A sum of squares for the Hubbard model on a hexagon

The operator cᵢσ removes an electron of spin σ, with nᵢσ = c†ᵢσcᵢσ and nᵢ = nᵢ↑ + nᵢ↓. Summing over both spins, over all sites and over the bonds 1–2, 1–6, 2–3, 3–4, 4–5, 5–6, H = −Σ t(c†ᵢσcⱼσ + h.c.) + Σ U nᵢ↑nᵢ↓. There are N particles. Enclose the lowest eigenvalue E₀ for
  (a) t = 3; U = 2; N = 6
  (b) t = 1 on 1–2, 4–5 and 2 elsewhere; U = 1; N = 6

Bounds are rounded outwards (lower ones down, upper ones up). Percentages come from the rounded numbers as printed.

(a) The aim is to write the energy as a constant plus squares A†A, whose means cannot be negative. H is unchanged by complex conjugation, ↑ ↔ ↓ and the site permutations (1 2 3 4 5 6) and (1 3)(4 6). Average the ground state over the group that these generate, and write ≃ between operators that then have equal means. Then H ≃ −72c†₁↑c₂↑ + 12n₁↑n₁↓. Take
  A₁ = 3c₃↑ − 4c₄↑ + 3c₅↑ − n₄↓c₄↑
    A₁†A₁ = 9n₃↑ + 16n₄↑ + 9n₅↑ + 9n₄↑n₄↓ − (12c†₃↑c₄↑ − 9c†₃↑c₅↑ + 12c†₄↑c₅↑ + 3n₄↓c†₃↑c₄↑ + 3n₄↓c†₄↑c₅↑ + h.c.) ≃ 34n₁↑ − 48c†₁↑c₂↑ + 18c†₁↑c₃↑ + 9n₁↑n₁↓ − 12n₁↑c†₁↓c₂↓
  A₂ = 3c†₁↑ + 3c†₅↑ + 4c†₆↑ − n₆↓c†₆↑
    A₂†A₂ = 34 − 9n₁↑ − 9n₅↑ − 16n₆↑ − 7n₆↓ + 7n₆↑n₆↓ − (9c†₁↑c₅↑ + 12c†₁↑c₆↑ + 12c†₅↑c₆↑ − 3n₆↓c†₁↑c₆↑ − 3n₆↓c†₅↑c₆↑ + h.c.) ≃ 34 − 41n₁↑ − 48c†₁↑c₂↑ − 18c†₁↑c₃↑ + 7n₁↑n₁↓ + 12n₁↑c†₁↓c₂↓
  (Σn − 6) ≃ −6 + 12n₁↑, whose mean is 0
Let W = 3A₁†A₁ + 3A₂†A₂ + 2(Σn − 6), and compare it with the energy term by term:
operator | coefficient in W | in 4H
c†₁↑c₂↑ | 3·(−48) + 3·(−48) = −288 | −288
n₁↑n₁↓ | 3·9 + 3·7 = 48 | 48
n₁↑ | 3·34 + 3·(−41) + 2·12 = 3 | 0
c†₁↑c₃↑ | 3·18 + 3·(−18) = 0 | 0
n₁↑c†₁↓c₂↓ | 3·(−12) + 3·12 = 0 | 0
1 | 3·34 + 2·(−6) = 90 | 0
So 4H ≃ W − 90 − 3n₁↑. As ⟨W⟩ ≥ 0 and products of n's have means in [0, 1] and the other terms in [−½, ½], E₀ ≥ (−90 − 3)/4 = −93/4 = −23.25.

For an upper bound, fill the orthogonal orbitals (−2, −1, 1, 2, 1, −1), (0, 1, 1, 0, −1, −1) and (1, 1, 1, 1, 1, 1) with both spins. Then γᵢⱼ = ⟨c†ᵢcⱼ⟩ for one spin is the sum of vᵢvⱼ/|v|² over the orbitals v, so γ₁₁ = γ₂₂ = γ₃₃ = γ₄₄ = γ₅₅ = γ₆₆ = 1/2, γ₁₂ = γ₁₆ = γ₂₃ = γ₃₄ = γ₄₅ = γ₅₆ = 1/3. By Wick's theorem, ⟨nᵢnⱼ⟩ = γᵢᵢγⱼⱼ − γᵢⱼ², without the last term for opposite spins, so ⟨n₁↑n₁↓⟩ = ⟨n₂↑n₂↓⟩ = ⟨n₃↑n₃↓⟩ = ⟨n₄↑n₄↓⟩ = ⟨n₅↑n₅↓⟩ = ⟨n₆↑n₆↓⟩ = 1/4. This gives −72·(1/3) = −24 from the hopping and 12·(1/4) = 3 from the interaction. So ⟨H⟩ = −21.

Hence −23.25 ≤ E₀ ≤ −21, a gap of 9.4% of the energy that the trial state gains by hopping (24). Numerically (uncertified) E₀ ≈ −21.1345, so the lower bound has 94% of the slack.

(b) H is unchanged by complex conjugation, ↑ ↔ ↓ and the site permutations (1 5)(2 4) and (1 2)(3 6)(4 5). Average the ground state over the group that these generate, and write ≃ between operators that then have equal means. Then H ≃ −8c†₁↑c₂↑ − 32c†₁↑c₆↑ + 4n₁↑n₁↓ + 2n₃↑n₃↓. Take
  A₁ = 4c₁↑ − 9c₂↑ + 10c₃↑ − 6c₄↑ + n₄↓c₄↑
    A₁†A₁ = 16n₁↑ + 81n₂↑ + 100n₃↑ + 36n₄↑ − 11n₄↑n₄↓ − (36c†₁↑c₂↑ − 40c†₁↑c₃↑ + 24c†₁↑c₄↑ + 90c†₂↑c₃↑ − 54c†₂↑c₄↑ + 60c†₃↑c₄↑ − 4n₄↓c†₁↑c₄↑ + 9n₄↓c†₂↑c₄↑ − 10n₄↓c†₃↑c₄↑ + h.c.) ≃ 133n₁↑ + 100n₃↑ − 72c†₁↑c₂↑ + 80c†₁↑c₃↑ − 48c†₁↑c₄↑ + 108c†₁↑c₅↑ − 300c†₁↑c₆↑ − 11n₁↑n₁↓ + 8n₁↑c†₁↓c₄↓ − 18n₁↑c†₁↓c₅↓ + 20n₁↑c†₁↓c₆↓
  A₂ = 12c†₁↑ + 4c†₂↑ − 2c†₄↑ + 3c†₅↑ + 11c†₆↑ − n₁↓c†₁↑
    A₂†A₂ = 294 − 144n₁↑ − 23n₁↓ − 16n₂↑ − 4n₄↑ − 9n₅↑ − 121n₆↑ + 23n₁↑n₁↓ − (48c†₁↑c₂↑ − 24c†₁↑c₄↑ + 36c†₁↑c₅↑ + 132c†₁↑c₆↑ − 8c†₂↑c₄↑ + 12c†₂↑c₅↑ + 44c†₂↑c₆↑ − 6c†₄↑c₅↑ − 22c†₄↑c₆↑ + 33c†₅↑c₆↑ − 4n₁↓c†₁↑c₂↑ + 2n₁↓c†₁↑c₄↑ − 3n₁↓c†₁↑c₅↑ − 11n₁↓c†₁↑c₆↑ + h.c.) ≃ 294 − 196n₁↑ − 121n₃↑ − 84c†₁↑c₂↑ − 44c†₁↑c₃↑ + 24c†₁↑c₄↑ − 56c†₁↑c₅↑ − 330c†₁↑c₆↑ + 23n₁↑n₁↓ + 8n₁↑c†₁↓c₂↓ − 4n₁↑c†₁↓c₄↓ + 6n₁↑c†₁↓c₅↓ + 22n₁↑c†₁↓c₆↓
  A₃ = n₆↑n₆↓
    A₃² = n₆↑n₆↓ ≃ n₃↑n₃↓
  A₄ = c†₁↑c₂↑ + 4c†₁↑c₆↑ − 8n₁↑n₁↓
    A₄†A₄ = n₂↑ + 16n₆↑ + 64n₁↑n₁↓ − n₁↑n₂↑ − 16n₁↑n₆↑ + (4c†₂↑c₆↑ − 4n₁↑c†₂↑c₆↑ − 8n₁↓c†₁↑c₂↑ − 32n₁↓c†₁↑c₆↑ + h.c.) ≃ n₁↑ + 16n₃↑ + 8c†₁↑c₃↑ + 64n₁↑n₁↓ − n₁↑n₂↑ − 16n₁↑n₆↑ − 16n₁↑c†₁↓c₂↓ − 64n₁↑c†₁↓c₆↓ − 8n₂↑c†₁↑c₃↑
  (Σn − 6) ≃ −6 + 8n₁↑ + 4n₃↑, whose mean is 0
Let W = A₁†A₁ + 2A₂†A₂ + 60A₃² + A₄†A₄ + 32(Σn − 6):
operator | in W | in 30H
c†₁↑c₂↑ | −72 + 2·(−84) = −240 | −240
c†₁↑c₆↑ | −300 + 2·(−330) = −960 | −960
n₁↑n₁↓ | −11 + 2·23 + 64 = 99 | 120
n₃↑n₃↓ | 60 | 60
n₁↑ | 133 + 2·(−196) + 1 + 32·8 = −2 | 0
c†₁↑c₃↑ | 80 + 2·(−44) + 8 = 0 | 0
c†₁↑c₄↑ | −48 + 2·24 = 0 | 0
n₁↑c†₁↓c₄↓ | 8 + 2·(−4) = 0 | 0
c†₁↑c₅↑ | 108 + 2·(−56) = −4 | 0
n₁↑c†₁↓c₅↓ | −18 + 2·6 = −6 | 0
n₃↑ | 100 + 2·(−121) + 16 + 32·4 = 2 | 0
n₁↑c†₁↓c₆↓ | 20 + 2·22 − 64 = 0 | 0
n₁↑c†₁↓c₂↓ | 2·8 − 16 = 0 | 0
n₁↑n₂↑ | −1 | 0
n₂↑c†₁↑c₃↑ | −8 | 0
n₁↑n₆↑ | −16 | 0
1 | 2·294 + 32·(−6) = 396 | 0
So 30H ≃ W − 396 + 2n₁↑ − 2n₃↑ + 4c†₁↑c₅↑ + 21n₁↑n₁↓ + n₁↑n₂↑ + 16n₁↑n₆↑ + 6n₁↑c†₁↓c₅↓ + 8n₂↑c†₁↑c₃↑. Thus E₀ ≥ (−396 − 2 − 2 − 3 − 4)/30 = −407/30 ≥ −13.5667.

For an upper bound, fill the orthogonal orbitals (−2, −1, 1, 2, 1, −1), (0, 1, 1, 0, −1, −1) and (1, 1, 1, 1, 1, 1) with both spins. Then γ₁₁ = γ₂₂ = γ₃₃ = γ₄₄ = γ₅₅ = γ₆₆ = 1/2, γ₁₂ = γ₁₆ = γ₂₃ = γ₃₄ = γ₄₅ = γ₅₆ = 1/3. By Wick's theorem, ⟨n₁↑n₁↓⟩ = ⟨n₂↑n₂↓⟩ = ⟨n₃↑n₃↓⟩ = ⟨n₄↑n₄↓⟩ = ⟨n₅↑n₅↓⟩ = ⟨n₆↑n₆↓⟩ = 1/4. This gives −40·(1/3) = −40/3 from the hopping and 6·(1/4) = 3/2 from the interaction. So ⟨H⟩ = −71/6 ≤ −11.8333.

Hence −13.5667 ≤ E₀ ≤ −11.8333, a gap of 13% of the energy that the trial state gains by hopping (13.333). Numerically E₀ ≈ −12.0534, so the lower bound has 87% of the slack.